NH⁷⁺ at a bond length of 0.5, lowest π state: a lower bound from the local energy, built term by term

An electron moves around two fixed nuclei on the z axis: A, of charge 7, at z = −0.25, and B, of charge 1, at z = 0.25. Its distances are a from A and b from B. E is the lowest level with angular momentum 1 about the z axis. In atomic units, without the constant Coulomb energy between A and B,
  H = −∇²/2 + V, with V = −7/a − 1/b.
A large variational calculation gives E ≈ −7.50131 (computed), and the continuum for this symmetry starts at 0. The task is to prove a lower bound without a basis set.

The configurations are |a − b| ≤ 0.5 ≤ a + b. Let c = (a² + b² − 0.25)/(2ab), the cosine of the angle between the directions to A and B. The lowest state is unique and has no nodes beyond those that its symmetry forces, so it is χ times a function of a and b, where χ = x + iy. As ∇²χ = 0, ∇²(χf) = χΔf, where Δf = ∇²f + 2∇χ·∇f/χ. Then
  |∇a|² = 1, |∇b|² = 1, ∇a·∇b = c, Δa = 4/a, Δb = 4/b.

The local energy of φ = χ exp(−S) is
  W = Hφ/φ = V + ΔS/2 − |∇S|²/2.
For any state ψ of this form, integration by parts gives ⟨ψ|H − W|ψ⟩ = ∫|∇ψ − ψ∇φ/φ|²/2 ≥ 0, so E ≥ inf W (Barta's inequality). Here S must be finite inside the region. It may have cusps, but no kink across a surface, which would add a delta function to W. W is concave in the coefficients of S, so optimizing them is a convex problem with one constraint for each configuration, and only a few constraints are active. Adding a multiple of f to S changes W at the rate Δf/2 − ∇S·∇f. It can raise the best bound by at most its coefficient times the sum of these rates, weighted by the active constraints' Lagrange multipliers. Limits are for ε → 0⁺. Where W diverges, the constraint is that its leading coefficient is not negative, and the rates are those of that coefficient. The rates use the printed coefficients. Multipliers and optimized values are only computed. The multipliers add up to 1, apart from those where W diverges, and negligible ones are left out. “Proved” means that W ≥ the bound, with its denominators cleared, was verified rigorously for all configurations by Bernstein subdivision. Proved bounds are rounded down, and the gaps and their percentages come from the bounds and E as printed.

Start with S = αa + βb, for which
  W = (2α − 7)/a + (2β − 1)/b − α²/2 − β²/2 − αβc.
With β = 0.5 and α = 3.5, E ≥ −8 is proved, which leaves a gap of 0.50 to the computed E.
At the optimum, the active constraints are:
  (1) a = 1, b = 1.5 (on the axis, on the side of A): W = −α²/2 − αβ − β²/2 + 2α + 4β/3 − 23/3, multiplier 1
  (2) a = 0.5 + ε, b = ε (at B): εW → 2β − 1, multiplier 1.3
  (3) a = ε, b = 0.5 + ε (at A): εW → 2α − 7, multiplier 1
Constraint (1) lies on a = b − 0.5, where
  W = (2β − 1)/b − (α + β)²/2 + 2(2α − 7)/(2b − 1).

Each new term comes from a scan of simple ones, with constants sized from the variational wave function. Every candidate in turn is added, with all the coefficients roughly optimized, and one is picked by how much of the gap it closes, with a penalty for a long Δf. The other candidates shown are sampled afterwards, favouring those that gain, but leaving out any that beat it or nearly tie. Pairs of the candidates shown are tried too, though some may be skipped. A pair is kept only if it looks clearly better than those tried that include the term picked and have no tiny coefficient. The search also tries dropping a term that it added earlier, or changing any constant in it. These tries are reported only when they are adopted.

Round 1. About 20 candidates are tried for a term γf, including these:
  f = a/(a + b), Δf = 4/(a(a + b)) − 2(3 + c)/(a + b)² − 4a/(b(a + b)²) + 4a(1 + c)/(a + b)³.
  f = (a − b)⁶, Δf = 24(a − b)⁵/a − 24(a − b)⁵/b + 60(1 − c)(a − b)⁴.
  f = (a − b)², Δf = 20 − 8a/b − 8b/a − 4c.
  f = ln(0.5 + a² + b²), Δf = 4(11 + 12a² + 12b²)/(1 + 2a² + 2b²)².
  f = b/(0.5 + a), Δf = 4/(b(0.5 + a)) − 4b/(a(0.5 + a)²) − 2c/(0.5 + a)² + 2b/(0.5 + a)³.
One more from the sample is left out, because its weighted sum of rates is unreliable.
With all the coefficients optimized again:
  f | rates at (1), (2), (3) | weighted sum | best γ | bound
  a/(a + b) | −0.12, −4, 4 | −1.3 | no gain (meaning under about 1% of what is left to gain)
  (a − b)⁶ | −0.13, −0.38, −0.38 | −1.0 | −1.5 | −7.72
  (a − b)² | −0.67, −2, −2 | −5.3 | −0.15 | −7.57
  ln(0.5 + a² + b²) | −3.6, 0, 0 | −3.6 | no gain
  b/(0.5 + a) | −0.44, 2, −4 | −1.8 | no gain
Keep (a − b)², so that S = αa + βb + γ(a − b)².
With γ = −0.15, β = 0.39 and α = 3.42, E ≥ −7.572 is proved, which leaves a gap of 0.071.
At the optimum, the active constraints are:
  (1) a = 0.51, b = 0.74 (on the side of A): multiplier 0.89
  (2) a = 0.88, b = 0.38 (on the axis, on the side of B): multiplier 0.11
Constraint (2) lies on a = 0.5 + b, where
  W = (2β − 2γ − 1)/b − (α + β)²/2 + 2(2α + 2γ − 7)/(1 + 2b).

Round 2. About 19 candidates are tried for a term δf, including these:
  f = (a − b)⁵, Δf = 20(a − b)⁴/a − 20(a − b)⁴/b + 40(1 − c)(a − b)³.
  f = ln(3 + a² + b²), Δf = (61 + 12a² + 12b²)/(3 + a² + b²)².
  f = ln(2 + a²), Δf = 10/(2 + a²) − 4a²/(2 + a²)².
  f = a², Δf = 10. It makes ε²W → −2δ² at a = 1/ε + 0.5, b = 1/ε, so δ = 0.
With all the coefficients optimized again:
  f | rates at (1), (2) | weighted sum | best δ | bound
  (a − b)⁵ | −0.058, −0.93 | −0.15 | −0.093 | −7.558
  ln(3 + a² + b²) | 0.31, −0.10 | 0.26 | 0.15 | −7.534
  ln(2 + a²) | 0.43, −0.82 | 0.29 | 0.12 | −7.545
Keep ln(3 + a² + b²), so that S = αa + βb + γ(a − b)² + δ ln(3 + a² + b²).
With δ = 0.15, γ = −0.17, β = 0.338 and α = 3.367, E ≥ −7.535 is proved, which leaves a gap of 0.034.
At the optimum, the active constraints are:
  (1) a = 0.81, b = 1.02 (on the side of A): multiplier 0.59
  (2) a = 0.35, b = 0.58 (on the side of A): multiplier 0.37
  (3) a = 0.67, b = 0.17 (on the axis, on the side of B): multiplier 0.04

Round 3. About 18 candidates are tried for a term ηf, including these:
  f = b/(0.2 + a), Δf = 4/(b(0.2 + a)) − 4b/(a(0.2 + a)²) − 2c/(0.2 + a)² + 2b/(0.2 + a)³.
  f = (a − b)⁶.
  f = ln(0.8 + a − b), Δf = 4/(a(0.8 + a − b)) − 4/(b(0.8 + a − b)) + 2(c − 1)/(0.8 + a − b)².
  f = a². It makes ε²W → −2η² at a = 1/ε + 0.5, b = 1/ε, so η = 0.
  f = 1/(a + b), Δf = −4/(a(a + b)²) − 4/(b(a + b)²) + 4(1 + c)/(a + b)³.
  f = (a − b)⁵.
One more from the sample is left out, because its weighted sum of rates is unreliable.
With all the coefficients optimized again:
  f | rates at (1), (2), (3) | weighted sum | best η | bound
  b/(0.2 + a) | 0.031, 0.25, 8.3 | 0.44 | 0.0040 | −7.532
  (a − b)⁶ | 0.0070, 0.038, −1.6 | −0.046 | −0.17 | −7.528
  ln(0.8 + a − b) | −0.16, −0.21, −6.8 | −0.44 | −0.029 | −7.523
  1/(a + b) | 1.4, −0.20, −3.4 | 0.62 | 0.0033 | −7.532
  (a − b)⁵ | −0.022, −0.11, −2.7 | −0.16 | −0.091 | −7.520
Keep (a − b)⁵, so that S = αa + βb + γ(a − b)² + δ ln(3 + a² + b²) + η(a − b)⁵.
With η = −0.09, δ = 0.15, γ = −0.161, β = 0.322 and α = 3.376, E ≥ −7.5212 is proved, which leaves a gap of 0.020.
At the optimum, the active constraints are:
  (1) a = 0.82, b = 0.98 (on the side of A): multiplier 0.59
  (2) a = 0.37, b = 0.56 (on the side of A): multiplier 0.34
  (3) a = 0.64, b = 0.19 (on the side of B): multiplier 0.04
  (4) a = 0.2, b = 0.7 (on the axis, on the side of A): multiplier 0.03

Round 4. About 16 candidates are tried for a term ζf, including these:
  f = a². It makes ε²W → −2ζ² at a = 1/ε + 0.5, b = 1/ε, so ζ = 0.
  f = 1/(a + b).
  f = 1/(a² + b²), Δf = −2(1 + 2a² + 2b²)/(a² + b²)³.
  f = (a − b)⁶.
  f = a/(a + b).
One more from the sample is left out, because its weighted sum of rates is unreliable.
With all the coefficients optimized again:
  f | rates at (1), (2), (3), (4) | weighted sum | best ζ | bound
  1/(a + b) | 1.4, −0.21, −3.6, −1.1 | 0.58 | 0.0034 | −7.5188
  1/(a² + b²) | 3.8, 3.4, 8.3, 10 | 4.0 | 0.00038 | −7.5191
  (a − b)⁶ | 0.0028, 0.020, −0.64, −1.3 | −0.056 | −0.30 | −7.5152
  a/(a + b) | −0.13, 0.13, −5.6, 4.2 | −0.13 | no gain
Keep (a − b)⁶, so that S = αa + βb + γ(a − b)² + δ ln(3 + a² + b²) + η(a − b)⁵ + ζ(a − b)⁶.
With ζ = −0.3, η = −0.24, δ = 0.15, γ = −0.156, β = 0.321 and α = 3.375, E ≥ −7.5157 is proved, which leaves a gap of 0.014.

So far, S = 3.375a + 0.321b − 0.156(a − b)² + 0.15 ln(3 + a² + b²) − 0.24(a − b)⁵ − 0.3(a − b)⁶
gives E ≥ −7.5157. The gap is 2.9% of the first one, and 0.19% of the binding energy. Optimized, all the terms give −7.5152, and leaving out one that was added earlier would give:
  without (a − b)²: −7.71
  without ln(3 + a² + b²): −7.553
  without (a − b)⁵: −7.528

The search went further. Those steps are left out, as each gained little or was not proved, but they did lead to a better bound. The best one proved is E ≥ −7.5118, which leaves a gap of 0.010, and comes from
  S = 3.4063a + 0.3524b − 0.142(a − b)² + 0.104 ln(3 + a² + b²) − 0.24(a − b)⁵ − 0.3(a − b)⁶ + 0.006/(a + b) − 0.013 ln(0.5 + a² + b²).